Exactly solvable pieces for the SU(5) Heisenberg model on the J₁–J₂ pyrochlore lattice, J = (1, 1)

SU(5) spins, each with five colours, sit on the infinite J₁–J₂ pyrochlore lattice. Its 3D cell has four sites (A1 to A4), and A2(0,0,1) is A2 shifted by (0,0,1) cells. Each cell's 36 bonds form two symmetry classes:
class 1, J₁ = 1: A1–A2, A1–A2(0,0,1), A1–A3, A1–A3(1,0,0), A1–A4, A1–A4(0,1,0), A2–A3(1,0,0), A2–A3(0,0,−1), A2–A4(0,1,0), A2–A4(0,0,−1), A3–A4, A3–A4(−1,1,0) (first neighbours, making a connected net)
class 2, J₂ = 1: A1–A2(−1,0,0), A1–A2(0,−1,0), A1–A2(1,0,1), A1–A2(0,1,1), A1–A3(0,1,0), A1–A3(0,0,−1), A1–A3(1,−1,0), A1–A3(1,0,1), A1–A4(1,0,0), A1–A4(0,0,−1), A1–A4(−1,1,0), A1–A4(0,1,1), A2–A3, A2–A3(0,1,0), A2–A3(1,0,−1), A2–A3(1,−1,−1), A2–A4, A2–A4(1,0,0), A2–A4(0,1,−1), A2–A4(−1,1,−1), A3–A4(−1,0,0), A3–A4(0,1,0), A3–A4(−1,0,−1), A3–A4(0,1,1) (second neighbours, making a connected net)
H = Σ J Pᵢⱼ counts each bond once, and Pᵢⱼ swaps two sites' colours. Bound the ground-state energy per site, e.

Decimal bounds are rounded outwards (lower ones down, upper ones up). Gaps and percentages come from the printed numbers.

Let pₖ be the mean of ⟨P⟩ over class k. The classes have 3 and 6 bonds per site, so e = 3p₁ + 6p₂. An operator inequality on a small piece, averaged over its symmetry copies, constrains p₁ and p₂ in any state. Minimizing e under such constraints gives a lower bound. A piece's sites are numbered as listed. The sum C of all swaps within a set equals Σ (column − row) over the boxes of its Young diagram, which has at most five rows, and subsets' diagrams combine by the Littlewood–Richardson rule. Diagrams are given by row lengths, in the order of the C terms.

Single bonds allow −1 ≤ p₁, p₂ ≤ 1, so e ≥ −9, with the optimum p = (−1, −1).

Stars.
(a) On the 18-arm star {A1, A2, A3, A4, A2(−1,0,0), A2(0,−1,0), A2(0,0,1), A3(1,0,0), A3(0,1,0), A3(0,0,−1), A4(1,0,0), A4(0,1,0), A4(0,0,−1), A2(1,0,1), A2(0,1,1), A3(1,−1,0), A3(1,0,1), A4(−1,1,0), A4(0,1,1)}, the sum of the 18 swaps = C(1…19) − C(2…19) has minimum −4, at [5,5,4,4,1] [5,5,4,4] (C = 3, 7), [5³,3,1] [5³,3] (C = 5, 9), [6,4³,1] [6,4³] (C = 5, 9) and others, and next −3. Its six class-1 and twelve class-2 bonds give 6p₁ + 12p₂ ≥ −4, which the last optimum's −18 violates.
By (a), e = (1/2)(6p₁ + 12p₂) ≥ −2, now at p = (0, −1/3).

Simplices gain nothing, as p = (0, −1/3) still satisfies all 4 inequalities kept for these pieces, which aren't listed here.

Complete multipartite pieces.
(b) On the complete bipartite graph of 2 + 6 sites {A1, A2, A3, A4, A3(0,1,0), A3(0,0,−1), A4(1,0,0), A4(0,0,−1)}, P₁₃+P₁₄+P₁₅+P₁₆+P₁₇+P₁₈+P₂₃+P₂₄+P₂₅+P₂₆+P₂₇+P₂₈ = C(1…8) − C(3…8) − C(1,2) has minimum −6, at [2³,1,1] [2³] [1,1] (C = −10, −3, −1), [3,2,1³] [3,2,1] [1,1] (C = −7, 0, −1), [4,1⁴] [4,1,1] [1,1] (C = −4, 3, −1) and others, and next −5. Its four class-1 and eight class-2 bonds give 4p₁ + 8p₂ ≥ −6, which the last optimum's −8/3 satisfies.
They gain nothing, as p = (0, −1/3) still satisfies all 16 inequalities kept for these pieces. The others aren't listed here.

Pieces with weighted inner bonds.
(c) On the 6-site piece {A1, A2, A3, A4, A3(0,1,0), A4(1,0,0)}, P₁₃+P₁₄+P₁₅+P₁₆+P₂₃+P₂₄+P₂₅+P₂₆ − P₁₂ = C(1…6) − C(3…6) − 2C(1,2) has minimum −5, at [2,1⁴] [2,1,1] [1,1] (C = −9, −2, −1), [2,1⁴] [1⁴] [2] (C = −9, −6, 1), [2,2,1,1] [2,1,1] [2] (C = −5, −2, 1) and others, and next −4. Its bonds 1–2, 1–3, 1–4 (class 1) and 1–5, 1–6, 2–3, 2–4, 2–5, 2–6 (class 2), counted with their weights, give p₁ + 6p₂ ≥ −5, which the last optimum's −2 satisfies.
They gain nothing, as p = (0, −1/3) still satisfies all 158 inequalities kept for these pieces. The others aren't listed here.

Trial states give upper bounds.
A group of n sites, antisymmetrized in n colours, has P = −1 inside. Between groups of n and m sites with s colours in common, ⟨P⟩ = s/(nm).
Colour {A1, A3(1,0,0), A4(0,1,0), A2(1,0,1)} with 1,2,3,4, {A2, A1(0,0,−1), A3(0,0,−1), A4(0,1,−1)} with 1,2,3,5 and {A1(0,0,1), A3(0,0,1), A2(0,0,2), A4(0,1,1)} with 1,2,4,5, and repeat by (1,0,0), (1,−1,1) and (0,1,2). Then p₁ = (12 × (−1) + 18 × 3/16 + 6 × 1/4)/36 = −19/96 and p₂ = (6 × (−1) + 48 × 3/16 + 18 × 1/4)/72 = 5/48, so e ≤ 1/32 = 0.03125.
Colour {A1, A3, A4, A1(0,−1,0), A2(0,−1,0)} with 1,2,3,4,5, {A2, A4(0,1,0)} with 1,2 and {A1(0,0,1), A2(0,0,1), A3(1,0,1), A3(0,1,1), A4(0,1,1)} with 1,2,3,4,5, and repeat by (1,0,0), (1,−1,1) and (0,1,2). Then p₁ = (14 × (−1) + 22 × 1/5)/36 = −4/15 and p₂ = (5 × (−1) + 67 × 1/5)/72 = 7/60, so e ≤ −1/10 = −0.1.
Random colours have e = 9/5, and the second state gains 19/10 on that.

Each row keeps the pieces above it, except in the last column. Gaps run from the exact fractions above to the −1/10 of the second state, relative to that gain.
pieces added | inequalities kept for these pieces (the strongest for each left side) | e ≥ | gap | e ≥ from these and single bonds
single bonds | 4 | −9.0000 | 468% | −9.0000
stars | 4 | −2.0000 | 100% | −2.0000
simplices | 4 | −2.0000 | 100% | −9.0000
complete multipartite pieces | 16 | −2.0000 | 100% | −4.5000
pieces with weighted inner bonds | 158 | −2.0000 | 100% | −5.6667
The last column also rests on:
  21p₁ + 18p₂ ≥ −21, from weights 3 (1–4, 1–5, 1–6, 1–7, 2–4, 2–5, 2–6, 2–7, 3–4, 3–5, 3–6, 3–7) and 1 (1–2, 1–3, 2–3) on the 7-site piece {A1, A2, A3(1,0,0), A4, A4(1,0,0), A4(0,1,0), A4(0,0,−1)}
  for complete multipartite pieces, e = (3/4)(4p₁ + 8p₂) ≥ −9/2
  for pieces with weighted inner bonds, e = (2/3)(p₁ + 6p₂) + (1/9)(21p₁ + 18p₂) ≥ −10/3 − 7/3 = −17/3
Of the inequalities kept in all rows together, 178 aren't printed above, as no bound in the table needs them.

So −2.0000 ≤ e ≤ −0.1000. With e ≤ −1/10, single bonds and the lettered inequalities force −0.834 ≤ p₂ ≤ 0.484.

Varying J₂ alone also uses:
  6p₁ ≥ −4, from equal weights on the six-arm star {A1, A2, A3, A4, A2(0,0,1), A3(1,0,0), A4(0,1,0)}
  12p₂ ≥ −4, from equal weights on the twelve-arm star {A1, A2(−1,0,0), A2(0,−1,0), A3(0,1,0), A3(0,0,−1), A4(1,0,0), A4(0,0,−1), A2(1,0,1), A2(0,1,1), A3(1,−1,0), A3(1,0,1), A4(−1,1,0), A4(0,1,1)}
The bound is then a broken line:
J₂ | optimal p | e ≥
0 to 1 | (−2/3, 0) | −2
1 to 2 | (0, −1/3) | −2J₂